Casimir inequalities for the spin-½ Heisenberg two-leg ladder

Each cell n ∈ ℤ has spins aₙ and bₙ of length ½ (ħ = 1), and

H = Σₙ [aₙ·aₙ₊₁ + bₙ·bₙ₊₁ + 2 aₙ·bₙ].

Bound the ground-state energy per cell, e, in exact rationals by adding angular momenta.

Bounds and percentage ranges are rounded outwards (lower ends down, upper ends up). The gap and percentages come from the printed bounds.

Averaged over n, let x = ⟨aₙ·aₙ₊₁ + bₙ·bₙ₊₁⟩/2 and y = ⟨aₙ·bₙ⟩, so that e = 2x + 2y. A block here is two groups of spins, with one coupling inside each and one between them. The pairs in a group of total length A add up to [A(A + 1) − Σs(s + 1)]/2, and groups of lengths A ≥ B have a scalar product in [−B(A + 1), AB]. A block's lowest level, averaged over its images under the lattice's symmetries, is a linear inequality on the means, and a linear program combines these.

Single bonds give x ≥ −3/4 and y ≥ −3/4, so e ≥ −3/2 − 3/2 = −3.

Blocks of three spins:
- a₁·(b₁ + a₂) ≥ −½×(1 + 1), so x + y ≥ −1 (the last optimum had −3/2).
Then e = 2(x + y) ≥ −2. An optimal point is x = −1/2, y = −1/2. Such blocks of four, five or six gain nothing in x and y alone.

All two-group blocks of up to six among seven consecutive spins (ordered a₁, b₁, a₂, …), with 7 unknowns, stay at −2.

From above, take products of blocks in which two groups at full length are coupled to their least total spin. The projection theorem gives the moments, and a bond between blocks has their product. Periods of 1, 2, 3 and 4 cells were searched.
- Single spins, repeated every two cells: point a₁, b₂ up and b₁, a₂ down. Then x = −1/4 and y = −1/4, so e ≤ −1.
- Pairs, repeated every cell: couple a₁ with b₁ to a singlet, so that ⟨a₁·b₁⟩ = −3/4. Then x = 0 and y = −3/4, so e ≤ −3/2 = −1.5.
- Up to five spins: nothing lower was found.

Numerically, weighted clusters of 13 spins certify e ≥ −1.7200 (2 s for the best cluster tried), and a matrix-product state of bond dimension 32 certifies e ≤ −1.7186 (0.5 s). The gap between the rational bounds −2 and −3/2 is 0.500, about 29% of |e| ≈ 1.7186. By the numerical bounds, the rational lower bound's own error is 56 to 57% of that gap.

The matrix-product state has x = −0.221 and y = −0.638 (uncertified).

With coupling J on the y bonds, e = 2x + Jy. Other blocks then matter too:
- a₂·(a₁ + a₃) ≥ −½×(1 + 1), so x ≥ −1/2.
- a₂·(a₁ + b₂ + a₃) ≥ −½×(3/2 + 1), so 2x + y ≥ −5/4.

J | optimal x, y | e ≥
0 to 1 | −1/2, −1/4 | −1 − (1/4)J
1 to 4 | −1/4, −3/4 | −1/2 − (3/4)J